Rabi model with a Kerr term: which of two sectors lies lower

A doublet (σz = ±1, σ₊ = σ₋† = |↑⟩⟨↓|) couples to an untruncated oscillator a. In units of a's quantum,
H = a†a + σz + 0.02a†²a² + 0.2(a + a†)(σ₊ + σ₋).
E₁ is the lowest energy among the states that H connects to |0,↓⟩ (no quanta), and E₂ the same for |0,↑⟩. Enclose E₂ − E₁.

Bounds are rounded outwards (lower ones down, upper ones up), and pivots are rounded down. Gaps come from the printed numbers.

First sector. aσ₊ annihilates |0,↓⟩, and a†σ₊ and a†σ₋ alternately generate |0,↓⟩, |1,↑⟩, |2,↓⟩, |3,↑⟩, |4,↓⟩, …. In this chain d(n) = ⟨n|H|n⟩ and β(n) = ⟨n−1|H|n⟩², counting sites from 0.
|2j,↓⟩: d(2j) = 2j − 1 + 0.02(2j)(2j−1) = 0.08j² + 1.96j − 1, β(2j) = 0.04(2j).
|2j+1,↑⟩: d(2j+1) = (2j+1) + 1 + 0.02(2j+1)(2j) = 0.08j² + 2.04j + 2, β(2j+1) = 0.04(2j+1).
Thus d = −1, 2, 1.04, 4.12, 3.24, 6.4, 5.6, 8.84, … and β = 0, 0.04, 0.08, 0.12, 0.16, 0.2, 0.24, 0.28, ….

Second sector. aσ₋ annihilates |0,↑⟩, and a†σ₋ and a†σ₊ alternately generate |0,↑⟩, |1,↓⟩, |2,↑⟩, |3,↓⟩, |4,↑⟩, ….
|2j,↑⟩: d(2j) = 2j + 1 + 0.02(2j)(2j−1) = 0.08j² + 1.96j + 1, β(2j) = 0.04(2j).
|2j+1,↓⟩: d(2j+1) = (2j+1) − 1 + 0.02(2j+1)(2j) = 0.08j² + 2.04j, β(2j+1) = 0.04(2j+1).
Thus d = 1, 0, 3.04, 2.12, 5.24, 4.4, 7.6, 6.84, … and β = 0, 0.04, 0.08, 0.12, 0.16, 0.2, 0.24, 0.28, ….

In the first sector, ψ = (20, −1) has Σψ² = 401 and Σdψ² = −400 + 2 = −398, and the links subtract 2(20√0.04) ≥ 8, so ⟨H⟩ ≤ (−398 − 8)/401 ≤ −1.012. For any weight q > 0, a link can lower the energy by at most qψ(n)² + (β/q)ψ(n−1)², by a completed square. So H ≥ diag R, with R(n) = d(n) − q(n) − β(n+1)/q(n+1) and q(0) = 0. In the second sector, q(2j) = 1.25(2j) and q(2j+1) = 0.64(2j+1) give
R(2j) = 0.08j² + 1.96j + 1 − 1.25(2j) − 0.0625 = 0.08j² − 0.54j + 0.9375,
R(2j+1) = 0.08j² + 2.04j − 0.64(2j+1) − 0.032 = 0.08j² + 0.76j − 0.672.
Beyond site 3, R(n) ≥ R(6) = 0.0375 ≥ x = −0.065, so there the pivots of H − x, eliminated inwards by p(n) = d(n) − x − β(n+1)/p(n+1), are at least q(n). From q(4) = 5, rounding down:
p(3): 2.185 − 0.16/5 → 2.153
p(2): 3.105 − 0.12/2.153 → 3.049
p(1): 0.065 − 0.08/3.049 → 0.038
p(0): 1.065 − 0.04/0.038 → 0.012
All are positive, so E₂ ≥ −0.065 > −1.012 ≥ E₁.

Conversely, for E₂, ψ = (2, −10, 1) has Σψ² = 105 and Σdψ² = 4 + 3.04 = 7.04, and the links subtract 2(20√0.04 + 10√0.08) ≥ 13.65, so ⟨H⟩ ≤ (7.04 − 13.65)/105 ≤ −0.062. For E₁, q(2j) = 2j and q(2j+1) = 2j+1 give
R(2j) = 0.08j² + 1.96j − 1 − 2j − 0.04 = 0.08j² − 0.04j − 1.04,
R(2j+1) = 0.08j² + 2.04j + 2 − (2j+1) − 0.04 = 0.08j² + 0.04j + 0.96.
Beyond site 3, R(n) ≥ R(4) = −0.8 ≥ x = −1.015, and from q(4) = 4:
p(3): 5.135 − 0.16/4 → 5.095
p(2): 2.055 − 0.12/5.095 → 2.031
p(1): 3.015 − 0.08/2.031 → 2.975
p(0): 0.015 − 0.04/2.975 → 0.001
Hence 0.947 ≤ E₂ − E₁ ≤ −0.062 + 1.015 = 0.953.

With more digits, and the two gaps' sum relative to the splitting of about 0.950:
last site kept | E₁ | E₂ | both gaps/splitting | decided | time
1 | [−1.01346, −1.01327] | [−0.070, −0.038] | 0.034 | yes | 7 ms
2 | [−1.0134512, −1.0134476] | [−0.06391, −0.06339] | 5.5e-4 | yes | 6 ms
3 | [−1.013449725, −1.013449707] | [−0.0638455, −0.0638387] | 7.2e-6 | yes | 8 ms
So 0.9496042 ≤ E₂ − E₁ ≤ 0.9496111 from the last row, against 1 without the coupling. The last row's upper states have ⟨a†a⟩ ≈ 0.00468 and ⟨σz⟩ ≈ −0.991, against ⟨a†a⟩ ≈ 0.975 and ⟨σz⟩ ≈ −0.916 (uncertified).

With the couplings scaled by λ:
λ | E₂ − E₁
0.25 | [0.996, 0.997]
0.5 | [0.986, 0.987]
0.75 | [0.971, 0.972]
1 | [0.949, 0.950]
1.25 | [0.923, 0.924]
1.5 | [0.892, 0.893]
2 | [0.821, 0.822]